Frustrating spins 1 and 3/2 on a ring of 5 with one edge capped

Sites 1, 2, 4, 6 have spin s = 1; sites 3, 5 have spin s = 3/2. H = Σ J Sᵢ·Sⱼ over 7 bonds:
J = 1 on 1–5, 1–6, 2–3, 2–6, 3–4, 4–5
J = x on 1–2
As x rises from 0, bound the first point x* at which the ground state's total spin changes.

Bounds are rounded outwards (lower ones down, upper ones up), and the intercepts and slopes of the states' lines are rounded up. Percentages come from the printed bounds.

Write H = A + xB. For x ≤ 0, Lieb–Mattis applies to the sublattices {1,2,4} and {3,5,6}, of spins 3×1 = 3 and 2×3/2 + 1 = 4, so S = 1. Let E be the lowest energy with S = 1, and F that of the other 7 sectors. Certified diagonalization (<0.1 s) gives, at x = 0:
S | multiplets | energy ≥ | slope ⟨B⟩ ≤
0 | 18 | −9.017 | 0.693
1 | 46 | −10.673 | 0.829
2 | 56 | −9.256 | 0.862
3 | 48 | −7.137 | 0.906
4 | 31 | −4.328 | 0.937
The 3 sectors left out have energy ≥ −0.852.

Split B into solvable pieces:
  S₁·S₂ ≥ −1×(1 + 1) = −2
So B ≥ −2. By Weyl, F ≥ −9.256 − 2x while E's state at x = 0 gives E ≤ −10.672 + 0.829x, so x* ≥ 1.416/2.829 ≥ 0.500.

E and F are concave, so they lie above their chords and below their states' lines ⟨A⟩ + x⟨B⟩. The spin holds while one of E's lines is under F's chords, and has changed once one of F's lines is under E's chords. A coarse scan first finds the spin changed at x = 2, so start there.
x = 2: E ≥ −9.902 with line −8.883 − 0.508x, and F ≥ −10.063 (S = 2) with line −7.566 − 1.247x.
  −10.672 + 0.829x minus F's chord is −1.416 at 0 and 1.049 at 2, so x* ≥ 2×1.416/2.465 ≥ 1.14.
  −7.566 − 1.247x minus E's chord is 3.107 at 0 and −0.158 at 2, so x* ≤ 2×3.107/3.265 ≤ 1.91.
x = 1.5: E ≥ −9.801 with line −9.944 + 0.097x, and F ≥ −9.452 (S = 2) with line −7.658 − 1.195x.
  [0, 1.5] is safe: at worst, at 1.5, −9.798 < −9.452.
  −8.883 − 0.508x minus F's chord is −0.193 at 1.5 and 0.164 at 2, so x* ≥ 1.5 + 0.5×0.193/0.357 ≥ 1.770.
  −7.566 − 1.247x minus E's chord is 0.3645 at 1.5 and −0.158 at 2, so x* ≤ 1.5 + 0.5×0.3645/0.5225 ≤ 1.849.
x = 1.8: E ≥ −9.825 with line −9.349 − 0.263x, and F ≥ −9.815 (S = 2) with line −7.608 − 1.225x.
  [1.5, 1.8] is safe: at worst, at 1.8, −9.822 < −9.815.
  −9.349 − 0.263x minus F's chord is −0.0074 at 1.8 and 0.188 at 2, so x* ≥ 1.8 + 0.2×0.0074/0.1954 ≥ 1.8075.
  −7.608 − 1.225x minus E's chord is 0.012 at 1.8 and −0.156 at 2, so x* ≤ 1.8 + 0.2×0.012/0.168 ≤ 1.8143.
x = 1.818: E ≥ −9.8291 with line −9.3085 − 0.2862x, and F ≥ −9.837 (S = 2) with line −7.6049 − 1.2277x.
  −9.3085 − 0.2862x minus F's chord is −0.00866 at 1.8 and 0.0081884 at 1.818, so x* ≥ 1.8 + 0.018×0.00866/0.0168484 ≥ 1.8092.
  −7.6049 − 1.2277x minus E's chord is 0.01024 at 1.8 and −0.0077586 at 1.818, so x* ≤ 1.8 + 0.018×0.01024/0.0179986 ≤ 1.8103.

So 1.8092 ≤ x* ≤ 1.8103. The width is 0.061% of the lower end, and Weyl's bound reached 28% of that end. To first order in x, S = 0 would cross at (−9.017 + 10.673)/(0.829 − 0.693) ≈ 12.2. Classical spins start to cant near 0.875. Further diagonalization finds a ground state with S = 2 at x = 1.82, 2, 3 and 5; S = 1 at x = 10.